Four protons in the 0g9/2 shell with an attraction in J = 4 pairs alone: bounds on the lowest I = 0 level

Four protons occupy one j = 9/2 orbit, a finite basis of 10 states. In MeV,
H = −n₄,
where n_J counts the pairs of angular momentum J = 0, 2, …, 8. The lowest level thus has as many J = 4 pairs as its quantum numbers permit. Bound E, the lowest of the two levels with total spin I = 0.

After allowing for any numerical error, bounds are rounded outwards (lower ones down, upper ones up), and the certificate's collected terms down. Gaps and percentages come from the printed numbers.

⟨H⟩ depends only on the mean n_J ≥ 0, so minimizing it under any conditions that every state obeys bounds E from below. There are 4·3/2 = 6 pairs, so E ≥ 6·(−1) = −6. Written as a sum over pairs, I² fixes X = 6 n₂ + 20 n₄ + 42 n₆ + 72 n₈ at I(I + 1) + 4·2·j(j + 1) = 198. These sum rules give −4.500, at n₄ = 9/2 and n₈ = 3/2.

The square of the rank-k multipole operator (k = 2, …, 9) can't be negative. Recoupled into pairs, it is G_k = 4 + 2 Σ R_k(J) n_J ≥ 0, with R_k(J) = −10{9/2 9/2 J; 9/2 9/2 k} (a 6j symbol). With v particles unpaired (the seniority), the quasi-spin Casimir gives n₀ = (4 − v)(8 − v)/20. The levels divide into 1 with v = 0 and 1 with v = 4, so n₀ ≤ 8/5.

Of these 9 inequalities the minimum violates one. Each step imposes the violated one that raises the bound most. Bounds come from the unrounded minima.
1. G₄ = 4 + (2574 n₀ + 39 n₂ − 1051 n₄ + 984 n₆ − 1116 n₈)/1287 is −0.976 there. Imposing G₄ ≥ 0 gives E ≥ −4.149, at n₄ ≈ 4.15, n₆ ≈ 0.609 and n₈ ≈ 1.24.
Now all 9 hold. For a certificate, subtract the conditions with rounded multipliers, collect terms, and give all 6 pairs the lowest coefficient:
H ≥ H − 0.36 G₄ − 0.0196 (X − 198)
≥ 2.4408 − 0.7200 n₀ − 0.1286 n₂ − 1.0981 n₄ − 1.0985 n₆ − 1.0991 n₈
≥ 2.4408 − 6·1.0991 ≥ −4.154. The unrounded certificate, which isn't printed, proves the stronger −4.149.
Leaving out one group at a time, the linear program falls to −4.500 without the even-rank G_k, and can spare seniority or the odd-rank G_k.

Trial states in this sector bound E from above. The one of seniority 0, with n_J ≈ 1.60, 0.50, 0.90, 1.30, 1.70, gives E ≤ −0.899. One of greatest G₂, with n_J ≈ 1.50, 0.33, 1.73, 0.47, 1.97, gives E ≤ −1.729. The best I = 0 vector in 18 determinants (7 ms), with n_J ≈ 0.41, 0.0005, 3.47, 0.79, 1.33, gives E ≤ −3.469. The best vector's excess of 0.685 MeV over −4.154 comes from the certificate's terms (multiplier times value in the unrounded state), led by 0.36·1.45 for G₄ (76%) and 0.3791·0.415 for n₀ (23%).

For O of the form a†a†a† (T1) or a†a†a (T2), the three-body terms of O†O + OO† ≥ 0 cancel, which leaves 22 matrix conditions on the n_J, of size ≤ 5. Step 1 violates seven, above all T2 at rank 9/2. That one implies 72 n₀ + 6 n₂ − 7 n₄ + 14 n₆ ≥ 0, where step 1 has −21, and this cut alone gives −3.967. With all 22, a minimum (uncertified) has n_J ≈ 0.43, 0.01, 3.54, 0.61, 1.41.
conditions | E ≥ | gap | time
sum rules | −4.500 | 45% | <1 ms
linear program | −4.149 | 30% | <1 ms
+ T1 | −3.977 | 22% | 20 ms
+ T2 | −3.540 | 3.1% | 40 ms
Gaps to the upper bound are shares of the 2.269 MeV of binding below −1.200, the mean energy of all states. So −3.540 ≤ E ≤ −3.469 MeV, with the lower bound from the T2 row, whose own certificate isn't printed.

Nearby spins have these numbers of levels, two lower bounds and upper bound.
I | levels | linear program | + T1, T2 | E ≤
0 | 2 | −4.149 | −3.540 | −3.469
2 | 2 | −4.032 | −3.462 | −2.152
3 | 1 | −3.914 | −2.991 | −2.286
4 | 3 | −3.758 | −3.248 | −2.585
5 | 1 | −3.562 | −2.817 | −1.594
6 | 3 | −3.327 | −2.878 | −2.611
7 | 1 | −3.053 | −2.445 | −1.094
8 | 2 | −2.740 | −2.350 | −1.786
The ground state lies at or below −3.469. Run on all 11 possible spins, listed or not, the linear program leaves I ≤ 5 for it, the least bound among the rest being −3.327 at I = 6. Adding T1 and T2 proves that I = 0, the least bound among the rest being −3.462 at I = 2.